Bottom of the lowest band, from local energies, in a face-centred cubic lattice with space group F4̄3m

A particle in the infinite continuum has H = −∇² + V, where

V = −0.4 C₁ + 0.8 C₂
C₁ = cos x cos y cos z
C₂ = sin x sin y sin z

Lengths are in units of a/2π and energies of (2πħ/a)²/2m, for a cube of side a. Reciprocal vectors G = (h, j, l) have integer entries that are all even or all odd, and |G|² = h² + j² + l². Bound the least energy E₀, which is measured from V's mean. “+ cyclic” adds the two images, under x → y → z → x, of all the terms before it in its sum.

Bounds are rounded outwards (lower ones down, upper ones up). Percentages come from the printed numbers.

Term by term V ≥ −(0.4×1 + 0.8×1) = −1.2, and subdividing the cell proves V ≥ v = −0.801. To improve on E₀ ≥ −0.801, write H = (∇ + ∇S)†·(∇ + ∇S) + ε, with S real and periodic. Here ε = V + ∇²S − |∇S|² is the local energy of exp(−S). The first term is nonnegative and annihilates exp(−S), so min ε ≤ E₀ ≤ max ε (Barta).

Build S from C₁ and C₂. Each symmetrized wave C below has −∇²C = tC, so its coefficient in ∇Cᵢ·∇Cⱼ is that in CᵢCⱼ times (tᵢ + tⱼ − t)/2.

wave | t | size at most
C₁ | 3 | 1
C₂ | 3 | 1
C₃ = cos 2x + cos 2y + cos 2z | 4 | 3
C₄ = cos(2x + 2y) + cos(2x − 2y) + cyclic | 8 | 6
C₅ = cos 2x cos 2y cos 2z | 12 | 1
C₆ = sin 2x sin 2y sin 2z | 12 | 1

C₁² = 1/8 + (1/8) C₃ + (1/16) C₄ + (1/8) C₅, so |∇C₁|² = 3/8 + (1/8) C₃ − (1/16) C₄ − (3/8) C₅
C₁C₂ = (1/8) C₆, so ∇C₁·∇C₂ = −(3/8) C₆
C₂² = 1/8 − (1/8) C₃ + (1/16) C₄ − (1/8) C₅, so |∇C₂|² = 3/8 − (1/8) C₃ − (1/16) C₄ + (3/8) C₅

For S = s₁C₁ + s₂C₂, ε has mean −0.375 s₁² − 0.375 s₂², and its terms include C₁ times −0.4 − 3 s₁ and C₂ times 0.8 − 3 s₂.

The coefficients −2/15 and 4/15 would make ∇²S cancel V. Tuned for a term-by-term estimate, S = −0.13 C₁ + 0.27 C₂ gives
ε = −0.033675 − 0.01 C₁ − 0.01 C₂ + 0.007 C₃ + 0.0056125 C₄ − 0.021 C₅ − 0.026325 C₆.
The waves add up to at most 0.12200 in size, so E₀ ≥ −0.1557.

Tuned for the true minimum, S = −0.13 C₁ + 0.26 C₂ gives
ε = −0.0316875 − 0.01 C₁ + 0.02 C₂ + 0.0063375 C₃ + 0.00528125 C₄ − 0.0190125 C₅ − 0.02535 C₆.
At (0, π/2, π/2), ε ≈ −0.0676, and subdivision proves −0.0691 ≤ ε ≤ 0.021 everywhere.

Since min ε is concave in S, it can be maximized numerically, and then proved by subdivision. The listed waves join S in order of their terms' sizes in the last ε above. The shortfall is measured from the upper end of −0.03323016 ≤ E₀ ≤ −0.03323015, which Ritz's method and a Schur complement give in 944 fully symmetric functions (the ground state is positive, so it has that symmetry).

waves in S | rounded coefficients of C₁, C₂ | E₀ ≥ | relative shortfall | time
C₁ and C₂ | −0.13, 0.26 | −0.0691 | 108% | 74 ms
+ C₄, C₆ | −0.13, 0.26 | −0.0543 | 63% | 0.3 s
+ C₃, C₅ | −0.13, 0.27 | −0.0354 | 6.5% | 2.4 s
+ 6 more from the previous row's ε | −0.13, 0.27 | −0.03338 | 0.45% | 0.6 s
+ 12 more from the previous row's ε | −0.13, 0.27 | −0.0332364 | 0.019% | 1.0 s

The dual of the first row minimizes the energy over densities subject only to the uncertainty relation ⟨−∇²⟩ ≥ (9/4) ⟨C₁⟩²/⟨3/8 + (1/8) C₃ − (1/16) C₄ − (3/8) C₅⟩ and those for other mixtures of C₁ and C₂. These means are uncertified:

mean of | relaxed density | ground state
C₁ | 0 | 0.032
C₂ | −0.17 | −0.07
−∇² | 0.065 | 0.033

Second-order perturbation theory gives −0.4²×(1/8)/3 − 0.8²×(1/8)/3 ≈ −0.033333, which is provably too low, by about 0.31% of |E₀|.